Bounds on the addition energy of an 11-site piece of the triangular lattice in the Hubbard model

The sites, with one orbital each, lie on a triangular grid:

   1           2
 3   4   5   6   7   8
       9  10  11

The 17 nearest-neighbour bonds are 3–4–5–6–7–8, 9–10–11, 1–3, 1–4, 2–6, 2–7, 4–9, 5–9, 5–10, 6–10, 6–11 and 7–11. The Hamiltonian is H = −t Σ hᵢⱼ + U Σ nᵢ↑nᵢ↓, where hᵢⱼ = Σσ (c†ᵢσ cⱼσ + h.c.) hops along a bond. Here t = 1 and U = 6, so energies are in units of t.

E(N) is the lowest energy of this finite lattice model with N electrons and any spin. We bound Δ = E(14) + E(12) − 2E(13).

Bounds are rounded outwards (lower ones down, upper ones up, after a tiny safety margin that can shift even round values). Differences and percentages come from the printed numbers.

The one-electron levels are −3.5826, −2.4518, −1.4815, −0.3966, −0.2136, 0.6498, 0.8625, 1, 1.6610, 1.8820 and 2.0709, so 13 free electrons leave an open shell, with one in the orbital at 0.8625. Site by site, the frontier orbital is (0.23, 0.32, 0.23, −0.43, −0.28, −0.07, −0.21, 0.24, 0.19, 0.54, −0.31) at 0.8625.

energy | N = 12 | N = 13 | N = 14 | second difference
free electrons | −14.9526 | −14.0901 | −13.2276 | 0.0000
least interaction energy | 6 | 12 | 18 | 0
best determinant found (upper bounds) | 0.281 | 4.904 | 10.062 | 0.535
Lanczos vector (upper bounds) | −1.081 | 3.718 | 9.079 | 0.562

The Lanczos vectors have spins 0, 1/2 and 1. To prove Δ > 0, lower bounds on E(12) and E(14) must add up to more than 2×(3.718) = 7.436. For each N we minimize ⟨H⟩ over moments for which ⟨A†B⟩ is a positive semidefinite matrix and ⟨A†(Σnᵢ − N)⟩ = 0, averaging over the symmetry (1↔3), and verify the dual solution in interval arithmetic. For N = 13 every multiplet has a member with total Sᶻ = ½, so that is fixed too. Rung 0 draws A and B from 1, cᵢσ, nᵢ, nᵢ↑nᵢ↓, cᵢ↑cᵢ↓ and the spins Sᵢ, and each later rung adds a family, all together with adjoints, spin-rotated images and i ↔ j.

rung | added | most moments | seconds | E(12) ≥ | E(13) ≥ | E(14) ≥ | Δ ≥ | Δ ≤
0 | – | 625 | 0.5 | −8.751 | −2.043 | 4.801 | −11.386 | 12.084
1 | nᵢ↓cᵢ↑ on the 11 sites | 899 | 1 | −3.430 | 1.601 | 7.157 | −3.709 | 4.796
2 | Sᶻᵢcⱼ↑ + S⁻ᵢcⱼ↓ on the 17 bonds | 2775 | 14 | −2.000 | 2.963 | 8.424 | −1.012 | 2.072
3 | Sᵢ×Sⱼ on the 17 bonds | 3091 | 18 | −1.995 | 2.964 | 8.424 | −1.007 | 2.070

No rung decides the sign of Δ, which the trial states put at 0.562. The last brackets on the three energies are 0.914, 0.754 and 0.655 wide, which makes that on Δ 3.077 wide, or 548% of the trial states' |Δ|.

Rung 2 gives these bounds when it is told less about the sector.

rung 2 with | E(12) ≥ | E(13) ≥ | E(14) ≥ | Δ ≥ | Δ ≤
no condition on Sᶻ | −2.000 | 2.949 | 8.424 | −1.012 | 2.100
only ⟨Σnᵢ⟩ = N | −2.001 | 2.949 | 8.424 | −1.013 | 2.100

These are some of the last rung's uncertified moments, with the symmetry-averaged trial states' in brackets.

moment | N = 12 | N = 13 | N = 14
⟨n₁⟩ | 1.062 (0.984) | 1.191 (1.245) | 1.292 (1.297)
⟨n₂⟩ | 1.087 (1.111) | 1.170 (1.128) | 1.288 (1.341)
⟨n₄⟩ | 1.082 (1.060) | 1.201 (1.221) | 1.277 (1.273)
⟨n₅⟩ | 1.121 (1.120) | 1.190 (1.184) | 1.241 (1.233)
⟨n₆⟩ | 1.106 (1.127) | 1.179 (1.151) | 1.247 (1.250)
⟨n₇⟩ | 1.101 (1.105) | 1.182 (1.150) | 1.278 (1.258)
⟨n₈⟩ | 1.059 (1.068) | 1.117 (1.104) | 1.274 (1.259)
Σ⟨nᵢ↑nᵢ↓⟩ | 1.489 (1.533) | 2.325 (2.367) | 3.218 (3.263)

Around other electron numbers, rung 2 gives:

N | E(N) ≥ | E(N) ≤ | Δ ≥ | trial Δ | Δ ≤
9 | −10.415 | −9.884 | – | – | –
10 | −8.670 | −7.885 | −0.713 | 0.608 | 2.178
11 | −6.068 | −5.278 | −0.114 | 1.590 | 3.170
12 | −2.000 | −1.081 | −0.943 | 0.602 | 2.440
13 | 2.963 | 3.718 | −1.012 | 0.562 | 2.072
14 | 8.424 | 9.079 | −0.794 | 0.460 | 1.770
15 | 14.401 | 14.900 | −0.550 | 0.583 | 1.581
16 | 20.826 | 21.304 | −0.490 | 0.448 | 1.404
17 | 27.717 | 28.156 | – | – | –